The best order of 6 unequal ions in a linear harmonic trap

6 classical particles move on the x axis: 4 of kind A (charge q = 4, trap energy 2x²) and 2 of kind B (charge q = 9, trap energy 4.5x²). A pair at distance r adds qq′/r. Find the order in the ground state, and enclose its energy E₀.

Bounds, including the cost of other orders, are rounded outwards (lower ones down, upper ones up), and the closest rival's energy down and its slack up. Percentages come from the printed bounds.

Clusters first. Write each trap energy as kx²/2. The k total 34, so Lagrange's identity bounds the trap energy below by Σ_pairs kk′r²/68, and each pair can be minimized alone.
pair | number | energy | best r | minimum
AA | 6 | (4/17)r² + 16/r | 3.24 | 7.4083
AB | 8 | (9/17)r² + 36/r | 3.24 | 16.6687
BB | 1 | (81/68)r² + 81/r | 3.24 | 37.5045
So E₀ ≥ 215.30. The sum of a triple's three such pair energies has the minimum (certified as below) AAA 24.797 (×4), ABA 44.208 (×12), ABB 77.534 (×4). Each pair lies in 4 triples, and dividing the total by 4 gives E₀ ≥ 234.95. The 15 clusters of 4, divided by 6, give 251.43. The 6 clusters of 5, divided by 4, give 265.09.

In a fixed order each pair energy is convex in x′ − x, so it lies above its tangent at trial positions, a constant force qq′/r². The particles then decouple. With G the net force on one from the others, minimizing kx²/2 − Gx gives E ≥ E_trial − Σ (kx − G)²/(2k) for that whole order. Take AABBAA at −3.84, −2.5, −0.94, 0.94, 2.5, 3.84. For each later particle, a row gives the distance, the pair energy and the force on that particle.
A₁ | 1.34, 11.9403, 8.911 | 2.9, 12.4138, 4.281 | 4.78, 7.5314, 1.576 | 6.34, 2.5237, 0.398 | 7.68, 2.0833, 0.271
A₂ | 1.56, 23.0769, 14.793 | 3.44, 10.4651, 3.042 | 5, 3.2, 0.64 | 6.34, 2.5237, 0.398
B₃ | 1.88, 43.0851, 22.918 | 3.44, 10.4651, 3.042 | 4.78, 7.5314, 1.576
B₄ | 1.56, 23.0769, 14.793 | 2.9, 12.4138, 4.281
A₅ | 1.34, 11.9403, 8.911
particle | G | kx | slack
A₁ | −15.437 | −15.36 | 0.00074
A₂ | −9.962 | −10 | 0.00018
B₃ | −8.462 | −8.46 | 2.2×10⁻⁷
B₄ | 8.462 | 8.46 | 2.2×10⁻⁷
A₅ | 9.962 | 10 | 0.00018
A₆ | 15.437 | 15.36 | 0.00074
The rows' pair energies sum to 36.4925 + 39.2657 + 61.0816 + 35.4907 + 11.9403, and the trap adds 91.9348. The minimum for AABBAA is therefore in [276.2037, 276.2056].

trial for AABBAA | lower | upper | gap/E₀
equal spacing 1.5 from −3.75, matched to the equilibrium | 247 | 280 | 12%
equilibrium rounded to 0.1 | 274.5 | 276.4 | 0.69%
equilibrium rounded to 0.01 | 276.2037 | 276.2056 | 0.00069%
equilibrium rounded to 0.001 | 276.205224 | 276.205311 | 3.1×10⁻⁵%
Measured from the final upper bound, the cluster bounds leave 22%, 15%, 9.0% and 4.0%.

The closest rival, AAABBA, taken at −3.92, −2.61, −1.46, −0.01, 1.91, 3.72, has the unbalanced forces 0.025, 0.178, −0.306, 0.333, −0.215, −0.034, so it can't go below its energy less its slack, 277.486 − 0.025 = 277.461. Certifying all 9 orders (up to reflection) at their equilibria, in interval arithmetic, took 0.02 s.
rank | order | spacings | E, at least
1 | AABBAA | 1.34, 1.56, 1.88, 1.56, 1.34 | 276.205300
2 | AAABBA | 1.31, 1.14, 1.46, 1.91, 1.81 | 277.48
3 | AABABA | 1.34, 1.55, 1.45, 1.48, 1.79 | 277.55
4 | ABAABA | 1.79, 1.45, 1.06, 1.45, 1.79 | 279.33
5 | AAABAB | 1.31, 1.14, 1.44, 1.47, 1.58 | 280.71
6 | AABAAB | 1.33, 1.54, 1.42, 1.08, 1.54 | 281.21
7 | AAAABB | 1.30, 1.11, 1.06, 1.42, 2.02 | 281.73
8 | ABAAAB | 1.78, 1.44, 1.04, 1.05, 1.53 | 283.13
9 | BAAAAB | 1.52, 1.05, 1.01, 1.05, 1.52 | 287.00
The first equilibrium's energy is at most 276.205301. So 276.205300 ≤ E₀ ≤ 276.205301, and the ground state is AABBAA. Any inequivalent order costs at least 1.2 more, about 0.43% of E₀.